Bose–Hubbard model on the Kekulé honeycomb lattice at fixed chemical potential: moment bootstrap

Each site of the infinite Kekulé honeycomb lattice (disjoint hexagons, joined by link bonds) holds any number of bosons, n = b†b. A site has 2 hexagon bonds and 1 link bond.
H = −Σ_hexagon (b_i†b_j + h.c.) − ¼ Σ_link (b_i†b_j + h.c.) + 4 Σ n_i(n_i − 1) − 11 Σ n_i.
Bound e, the lowest energy per site over all particle numbers.

Bounds and proved ranges are rounded outwards (lower ends down, upper ends up). Gaps come from the rounded bounds.

For a first lower bound, dropping (b_i − b_j)†(b_i − b_j) ≥ 0 from every bond leaves 4n(n − 1) − (53/4)n on each site. For n = 0, 1, 2, … this convex function starts 0, −53/4, −37/2, −63/4, −5, so e ≥ −37/2.

Trial states give the upper bounds −15.403 from a mean-field product with ⟨n⟩ = 2.04 and |⟨b⟩| = 1.18; −15.548 from a product of clusters of 4 sites.

The bootstrap works with the moments of a large periodic lattice's ground state, which stays a ground state when averaged over the space group, complex conjugation and the global phase. Let 1 be a neighbour of site 0 across a hexagon bond and 2 be a neighbour across a link bond, and average over the choices. Then
e = −11⟨n⟩ + 4⟨b†²b²⟩ − 2⟨b₀†b₁⟩ − ¼⟨b₀†b₂⟩.
Minimizing this under constraints that the ground state obeys gives a lower bound. For any operators O, the matrix ⟨O†O′⟩ is positive (positivity), and ⟨[H, O]⟩ = 0 (stationarity). As no O can lower the energy, the matrix G(O, O′) = ½⟨O†[H, O′] + O′†[H, O]⟩ is positive too (stability). For example,
G(b, b) = 11⟨n⟩ − 8⟨b†²b²⟩ + 2⟨b₀†b₁⟩ + ¼⟨b₀†b₂⟩
G(b†, b†) = −11 + 5⟨n⟩ + 8⟨b†²b²⟩ − 2⟨b₀†b₁⟩ − ¼⟨b₀†b₂⟩
G(n, n) = 2⟨b₀†b₁⟩ + ¼⟨b₀†b₂⟩
G(b², b²) = 14⟨b†²b²⟩ − 16⟨b†³b³⟩ + 4⟨b₀†²b₀b₁⟩ + ½⟨b₀†²b₀b₂⟩
G(b†b², b†b²) = 3⟨b†²b²⟩ − 13⟨b†³b³⟩ − 8⟨b†⁴b⁴⟩ + 4⟨b₀†²b₀b₁⟩ + ½⟨b₀†²b₀b₂⟩ + 2⟨b₀†³b₀²b₁⟩ + ¼⟨b₀†³b₀²b₂⟩
G(b†², b†²) = −28 + 40⟨n⟩ + 82⟨b†²b²⟩ + 16⟨b†³b³⟩ − 8⟨b₀†b₁⟩ − ⟨b₀†b₂⟩ − 4⟨b₀†²b₀b₁⟩ − ½⟨b₀†²b₀b₂⟩
G(b, b†b²) = 3⟨b†²b²⟩ − 8⟨b†³b³⟩ + 2⟨b₀†²b₀b₁⟩ + ¼⟨b₀†²b₀b₂⟩

The first rung is positivity for the operators 1, b₀², b₀³, and b, b† and n on site 0 and its 3 neighbours. Later rungs add stationarity and stability, which grow with the moments in use, and these groups of operators with their adjoints (not counting any that the first rung has):
hops (6 operators): b_i†b_j, n_j on bonds at site 0
far (30 operators): b within three steps
two-step (18 operators): b_i†b_k for two-step paths that contain site 0
cubics (32 operators): b_i, n_i b_i, n_i b_j, b_i†b_j² on the hops' bonds
pairs (13 operators): b_i², b_i b_j there
quartics (19 operators): b_i†²b_i², b_i†²b_i b_j, n_i n_j there
integers: ⟨O†(n₀ − m)(n₀ − m − 1)O′⟩ is positive, for m = 0…3 and O of degree 2 or less
Each dual certificate is checked in interval arithmetic. Its residual is controlled by a priori bounds ⟨b†ᵏbᵏ⟩ ≤ 2.7, 4.4, 5.5, 4.5, … for k = 1, 2, …, which follow from G(bᵏ, bᵏ) ≥ 0.

Each row keeps the earlier constraints. Where there was a choice, the first column shows the gap that each candidate would leave, and the best was taken. Gaps to −15.548 are relative to the size of the best trial state's hopping energy, which is 3.22.
gap if added | added | moments | largest matrix | e ≥ | gap | seconds (other candidates excluded)
– | first rung | 11 | 5 | −18.598 | 95% | 0.03
– | stationarity and stability | 20 | 5 | −18.598 | 95% | 0.02
hops 23%, far 95%, two-step 61%, cubics 37%, pairs 95%, quartics 62%, integers 92% | hops | 79 | 11 | −16.292 | 23% | 0.04
far 23%, two-step 19%, cubics 18%, pairs 19%, quartics 16%, integers 23% | quartics | 178 | 30 | −16.050 | 16% | 0.07
far 15%, two-step 13%, cubics 14%, pairs 16%, integers 15% | two-step | 268 | 48 | −15.958 | 13% | 0.1
far 13%, cubics 11%, pairs 13%, integers 13% | cubics | 470 | 48 | −15.905 | 11% | 0.3
far 9.1%, pairs 11%, integers 11% | far | 866 | 48 | −15.840 | 9.1% | 2
pairs 9.1%, integers 9.0% | integers | 874 | 48 | −15.839 | 9.0% | 2
– | pairs | 874 | 48 | −15.839 | 9.0% | 2
The last rung has 128 stationarity equations. Its gap is 17% without stability, 13% without quartics, 12% without cubics, 12% without hops, 11% without far, 11% without two-step, 9.5% without stationarity, 9.1% without integers and still 9.0% without pairs.

Some optimal moments of the first and last rungs follow. They are uncertified, and quantities at an optimum use their unrounded values. Extremizing a moment on the last rung, with the energy held below the best trial state's, proves a range for it. A dash marks a first-rung moment that isn't in e.
moment | first rung | last rung | proved range
⟨n⟩ | 2.16 | 2.05 | 1.87 to 2.21
⟨b†²b²⟩ | 2.49 | 2.49 | 1.95 to 3.03
⟨b₀†b₁⟩ | 2.16 | 1.49 | 1.12 to 1.69
⟨b₀†b₂⟩ | 2.16 | 1.26 | −0.22 to 1.61
⟨n₀n₁⟩ | – | 4.08 | 3.36 to 4.75
⟨b†³b³⟩ | – | 1.24 | 0.55 to 1.95
At the last optimum, G(b, b†b²)² ≤ G(b, b) G(b†b², b†b²) reads 2.90² ≤ 5.87 × 4.38. The bounds leave open whether the density is exactly 2. In all, −15.839 ≤ e ≤ −15.548. Fitted to the last rung's moments, the operator A ≈ b₀ − 0.42n₀b₀ − 0.39 Σ_hexagon b_j − 0.3 Σ_link b_j + 0.24n₀ Σ_hexagon b_j + 0.14n₀ Σ_link b_j − 0.2 Σ_hexagon n_j b_j + 0.094 Σ_link n_j b_j has ⟨A†A⟩ = 0.14 before rounding, against 2.0 for its first term alone, so its square is a nearly tight constraint.

With stationarity, stability, hops, quartics and two-step added, at other chemical potentials:
coefficient of Σ n | e ≥ | trial state's e | ⟨n⟩
−7 | −8.72 | −8.38 | 1.24 to 1.78
−9 | −12.11 | −11.70 | 1.50 to 2.03
−13 | −20.33 | −19.88 | 2.01 to 2.53
−15 | −25.20 | −24.71 | 2.27 to 2.79